Beyond T2 with three-electron density matrices: FSiN, (6e, 5o)

The model geometry is linear, with these bond lengths in Å: Si–N 1.56; Si–F 1.60. H is the Coulomb Hamiltonian of 6 electrons in the 5 natural orbitals of a ¹A₁ CASSCF/cc-pVTZ solution, with 12 inner orbitals (8 a₁, 2 b₁, 2 b₂) kept full. This finite model is defined by its integrals in double precision, and its lower bounds say nothing about the continuum.

Orbitals (C2v labels; main atomic weights):
1 (a₁): σ on N; N 2s 51%, N 2p 38%
2 (b₁), 3 (b₂): π(Si–N); N 2p 65%, Si 3p 33%
4 (b₁), 5 (b₂): π*(Si–N); Si 3p 57%, N 2p 35%

The determinant Φ with occupations |22200⟩ lies at −442.7711 hartree. E is H's lowest singlet eigenvalue, in millihartree (mEh) from there, and −E will be called the correlation energy. How much of the gap that the two-electron conditions leave do the four three-electron conditions close, and which of them matter?

Energy bounds are rounded outwards (lower ones down, upper ones up). The gaps and percentages that follow come from the printed numbers, and are rounded up where marked ≤.

⟨H⟩ is linear in the one- and two-electron density matrices (the moments), so its minimum under conditions that every state obeys is a lower bound, here certified in interval arithmetic. The minimizing moments are called the optimum. With annihilators a, occupations n = a†a and their total N, ⟨B†B⟩ ≥ 0 for any linear combination B of monomials aa (D), a†a† (Q) or a†a (G). For aaa (T1) or a†aa (T2), the three-electron terms cancel in ⟨B†B + BB†⟩ ≥ 0. The moments are spin-invariant, and obey the sum rules ⟨X(N − 6)⟩ = ⟨XS_z⟩ = 0 for X = 1 or a†a.

Full CI (18 ¹A₁ functions) gives a state Ψ with the leading weights |22200⟩ 0.928, |21111⟩ 0.026, |20220⟩ 0.020, |22002⟩ 0.020, |20022⟩ 0.0022, |02220⟩ 0.0022. Ψ proves E ≤ −82.0669 and is numerically exact, so a lower bound's gap to that is its own slack. With two-electron moments alone:
conditions | E ≥ | gap | gap over −E | seconds
DQG | −85.12 | 3.0531 | 3.7% | 0.07
DQG+T1 | −84.25 | 2.1831 | 2.7% | 0.1
DQG+T1+T2 | −82.929 | 0.8621 | 1.1% | 0.3

T1 and T2 each ask only that a sum of two squares be positive. With three-electron moments as further unknowns, each square can be held positive alone: ⟨B†B⟩ ≥ 0 for B of type aaa (D3) and a†a†a† (Q3), which add up to T1, and a†aa (E3) and a†a†a (F3), which add up to T2. The sum rules, now also with X = a†a†aa, tie the 20 electron triples to the 15 pairs. The unknowns grow from 70 to 317, and the new conditions are matrices of these sizes, by spatial symmetry.
operators | a₁ | a₂ | b₁ | b₂
D3, Q3, spin 1/2 | 8 | 8 | 12 | 12
D3, Q3, spin 3/2 | 2 | 4 | 2 | 2
E3, F3, spin 1/2 | 25 | 24 | 38 | 38
E3, F3, spin 3/2 | 10 | 12 | 14 | 14

Each line below adds some of them to DQG+T1+T2. An eigenvalue is the least value of a condition's mean square over B with coefficients of norm 1, and the last column has those below −10⁻⁵ of the conditions left out, at the optimum found. That optimum is uncertified. Its three-electron moments do not enter ⟨H⟩ and need not be unique, so one violated inequality can sometimes be mended at no cost, even where the whole condition cannot.
added | E ≥ | gap over −E | share of the DQG+T1+T2 gap closed | seconds | eigenvalues
D3 and Q3 | −82.869 | 0.98% | 7.0% | 0.4 | E3 −0.0039, F3 −0.0043
E3 | −82.0859 | 0.023% | 98% | 0.6 | Q3 −0.00032, F3 −0.00059
F3 | −82.0670 | ≤ 0.00013% | 99.99% | 0.5 | –
E3 and F3 | −82.0670 | ≤ 0.00013% | 99.99% | 0.5 | –
all four | −82.0670 | ≤ 0.00013% | 99.99% | 0.6 | –

With D3 and Q3, the optimum violates F3, for example on orbitals 2, 3 [π(Si–N)] and 4, 5 [π*(Si–N)]. Take B₁ = a†₄↑a†₅↓a₃↓, B₂ = a†₄↑a†₅↑a₃↑ and B₃ = a†₂↓a†₄↑a₄↓.
rounded mean of | Ψ | optimum
B₁†B₁ = n₃↓(1−n₄↑)(1−n₅↓) = n₃↓ − n₃↓n₄↑ − n₃↓n₅↓ + n₃↓n₄↑n₅↓ | 0.9360 | 0.9340
B₂†B₂ = n₃↑(1−n₄↑)(1−n₅↑) | 0.9311 | 0.9289
B₃†B₃ = (1−n₂↓)(1−n₄↑)n₄↓ | 0.0120 | 0.0122
B₁†B₂ = −(1−n₄↑)a†₃↓a†₅↑a₅↓a₃↑ | 0.0055 | 0.0051
B₁†B₃ = −(1−n₄↑)a†₂↓a†₃↓a₅↓a₄↓ | −0.0574 | −0.0607
B₂†B₃ = −(1−n₄↑)a†₂↓a†₃↑a₅↑a₄↓ | −0.0883 | −0.0910
For B = B₁ + 2B₂ + 19B₃, the last column gives ⟨B†B⟩ = 0.9340 + 4×0.9289 + 361×0.0122 + 4×0.0051 − 38×0.0607 − 76×0.0910 = −0.1484, against 0.1224 in Ψ. T2 lets this pass, because the optimum's ⟨BB†⟩ is about 4.1, which makes up for it. Imposing this 3×3 block alone gives E ≥ −82.762, closing 13% of the gap of that rung.

With E3, the optimum violates F3, for example on orbitals 2, 3 [π(Si–N)] and 4, 5 [π*(Si–N)]. Take B₁ = a†₄↑a†₅↑a₅↓ and B₂ = a†₃↑a†₅↑a₂↓.
rounded mean of | Ψ | optimum
B₁†B₁ = (1−n₄↑)(1−n₅↑)n₅↓ = n₅↓ − n₄↑n₅↓ − n₅↑n₅↓ + n₄↑n₅↑n₅↓ | 0.003560 | 0.003565
B₂†B₂ = n₂↓(1−n₃↑)(1−n₅↑) | 0.000265 | 0.000247
B₁†B₂ = (1−n₅↑)a†₃↑a†₅↓a₄↑a₂↓ | −0.000971 | −0.000969
In the last column the cross term's size exceeds the Cauchy–Schwarz limit √(0.003565×0.000247) = 0.000938. For B = B₁ + 4B₂, ⟨B†B⟩ = 0.003565 + 16×0.000247 − 8×0.000969 = −0.000235, against 0.000032 in Ψ. T2 lets this pass, because the optimum's ⟨BB†⟩ is about 0.0017, which makes up for it. Imposing this 2×2 block alone gives E ≥ −82.0856, closing 1.6% of the gap of that rung.

The optima can be compared with Ψ. In this selection, n with no arrow counts both spins, and S is an orbital's spin.
rounded mean of | Ψ | all four | DQG+T1+T2 | DQG
n₁ | 1.991 | 1.991 | 1.991 | 1.990
n₂, n₃ | 1.930 | 1.930 | 1.927 | 1.923
n₄, n₅ | 0.075 | 0.075 | 0.077 | 0.082
a†₄↑a†₄↓a₂↓a₂↑ | −0.142 | −0.142 | −0.143 | −0.150
a†₄↑a†₄↓a₁↓a₁↑ | −0.046 | −0.046 | −0.046 | −0.048
a†₅↑a†₅↓a₂↓a₂↑ | −0.017 | −0.017 | −0.016 | −0.009
S₂·S₄ | −0.016 | −0.016 | −0.016 | −0.017
S₂·S₃ | −0.009 | −0.009 | −0.010 | −0.012

So −82.0670 ≤ E ≤ −82.0669. The three-electron conditions close the gap to 0.0001 mEh, for 2.0 times the run time.